Quantum energy of scalar vibrations on a two-dimensional net with coordination 4 and 6 at T = 1/4

The infinite net has sites A, B and C in each cell (r₁,r₂). The bonds are A–B(0,−1), A–B(0,1), A–C, A–C(0,−1), B–B(0,1), B–C(1,−1), B–C(1,1), C–C(0,1) and their translates, where a bare letter means cell 0. Each site has one displacement u, with mass 1 and a pinning energy (1/2)u². Bonds have energy ½κ(u − u′)², with κ = 1 on every bond. With ħ and Boltzmann's constant 1, bound W, the excess of the quantum over the classical mean energy per mode.

Bounds are rounded outwards (lower ones down, upper ones up), and the gaps between them come from the printed numbers. The factor by which the site weights grow is rounded up to a multiple of 1/2.

W is the mean of g = T(y coth y − 1), y = 2√x, over the eigenvalues x = ω² of D, the matrix of force constants. As a sum of 2Tx/(x + ν²) over Matsubara frequencies ν, g(x) has derivatives of alternating sign. The absolute entries of D map the site weights (2, 3, 3) to (22, 37, 37), at most 25/2 times as much, so x ≤ 25/2, and pinning gives x ≥ 1.

Summing the squares in a row of Dᵏ gives the diagonal of D²ᵏ.
At A, D²: 5² + 4×1² = 29; D⁴: 29² + 2×12² + 2×11² + 2×2² + 14×1² = 1393; D⁶: 191² + 2×120² + 2×99² + 38² + 36² + 2×19² + 2×18² + 2×17² + 2×16² + 4×15² + 2×12² + 2×6² + 4×3² + 8×2² + 10×1² = 91421.
At B, D²: 7² + 6×1² = 55; D⁴: 55² + 4×14² + 2×12² + 4² + 2×3² + 3×2² + 10×1² = 4153; D⁶: 465² + 2×165² + 2×164² + 2×120² + 82² + 2×61² + 2×41² + 36² + 2×18² + 4×17² + 4×15² + 2×6² + 2×5² + 2×3² + 8×2² + 8×1² = 374975.
At C, D²: 7² + 6×1² = 55; D⁴: 55² + 2×14² + 2×13² + 2×11² + 4² + 5×2² + 8×1² = 4041; D⁶: 461² + 2×164² + 2×144² + 2×99² + 82² + 2×41² + 2×40² + 38² + 2×19² + 2×17² + 4×15² + 2×6² + 2×5² + 2×4² + 2×3² + 8×2² + 8×1² = 344529.

For k = 0, 1, …, the moments mₖ = ⟨xᵏ⟩ begin 1, 19/3, 139/3, 1117/3, 9587/3, 86459/3, 810925/3, 7853585/3. The means of (25/2 − x)xᵏ begin 37/6, 197/6, 1241/6, 2917/2, 66757/6, 179875/2. Those of (x − 1)xᵏ begin 16/3, 40, 326, 8470/3, 25624, 724466/3, and with both factors 80/3, 174, 3755/3, 29003/3.

A Gauss, Radau or Lobatto rule replaces the spectrum by a few weighted nodes with the same moments up to order K, fixing none, one or both ends of x's range as nodes. The others are the roots of a polynomial that is orthogonal under the weight which vanishes at those ends. The rule integrates a Hermite interpolant of g, whose remainder has one sign, so rules with a node at 1 give lower bounds and the others upper bounds.
K = 1: Lobatto gives (37/69) g(1) + (32/69) g(25/2) ≈ 0.14406 + 0.70389, so W ≥ 0.847.
   Gauss gives g(19/3), so W ≤ 1.009.
K = 2: Radau gives (7/39) g(1) + (32/39) g(15/2) ≈ 0.048 + 0.918, so W ≥ 0.966.
   Radau gives 0.85938 g(197/37) + (224/1593) g(25/2) ≈ 0.7768 + 0.2134, so W ≤ 0.991.
K = 3: Lobatto gives 0.1165 g(1) + 0.80779 g(261/40) + (416/5497) g(25/2) ≈ 0.0313 + 0.8298 + 0.1149, so W ≥ 0.9760.
   Gauss, from the roots of 28x² − 355x + 951, gives 0.5012 g(3.845) + 0.4988 g(8.834) ≈ 0.3665 + 0.6166, so W ≤ 0.9831.
K = 4: Radau, from the roots of 312x² − 4540x + 14979, gives 0.06340 g(1) + 0.59095 g(5.0563) + 0.34565 g(9.4950) ≈ 0.01703 + 0.51684 + 0.44613, so W ≥ 0.9800.
   Radau, from the roots of 3554x² − 39655x + 91933, gives 0.3718 g(3.286) + 0.59222 g(7.8717) + 0.03598 g(25/2) ≈ 0.24452 + 0.68275 + 0.05461, so W ≤ 0.9819.
K = 5: Lobatto, from the roots of 27916x² − 360130x + 1039541, gives 0.04428 g(1) + 0.47003 g(4.3604) + 0.462531 g(8.54009) + 0.023158 g(25/2) ≈ 0.011896 + 0.373472 + 0.560216 + 0.035149, so W ≥ 0.98073.
   Gauss, from the roots of 2045x³ − 39867x² + 230185x − 372089, gives 0.24502 g(2.7163) + 0.558184 g(6.54643) + 0.19680 g(10.232) ≈ 0.14121 + 0.57459 + 0.26556, so W ≤ 0.98136.
K = 6: Radau, from the roots of 89863x³ − 1953321x² + 13046383x − 26022352, gives 0.02966 g(1) + 0.34381 g(3.6739) + 0.4997024 g(7.374270) + 0.126829 g(10.6884) ≈ 0.007968 + 0.243854 + 0.553587 + 0.175615, so W ≥ 0.98102.
   Radau, from the roots of 2161163x³ − 37542049x² + 192050973x − 274505305, gives 0.181406 g(2.39897) + 0.4881824 g(5.726739) + 0.3157768 g(9.245517) + 0.0146346 g(25/2) ≈ 0.095709 + 0.462161 + 0.401143 + 0.022212, so W ≤ 0.98123.

Gaps are relative to the last row's midpoint, W ≈ 0.981, and K = 9 is skipped.
K | W ≥ | W ≤ | gap/W
6 | 0.98102 | 0.98123 | 0.021%
7 | 0.981065 | 0.981130 | 0.0066%
8 | 0.981098 | 0.981119 | 0.0021%
10 | 0.9811081 | 0.9811103 | 0.00022%
11 | 0.98110865 | 0.98110937 | 7.3×10⁻⁵%
These rules and 20 exact moments took 0.06 s. The Wigner–Kirkwood series begins 19/9 − 556/135 + 35744/2835 − 613568/14175 ≈ −32.68, with growing terms. At K = 8, knowing only x ≤ 25 gives W ≤ 0.981124, and having no ceiling W ≤ 0.981130, which multiply the gap by 1.2 and 1.5. A floor of 0 in place of 1 gives W ≥ 0.981079, which multiplies it by 1.9.

Taking diagonal elements on B alone, with moments 1, 7, 55, 465, 4153, 38761, …, bounds its kinetic energy per coordinate: 0.64936094 ≤ ⟨p²/2m⟩ ≤ 0.64936130, where classically it is 1/8.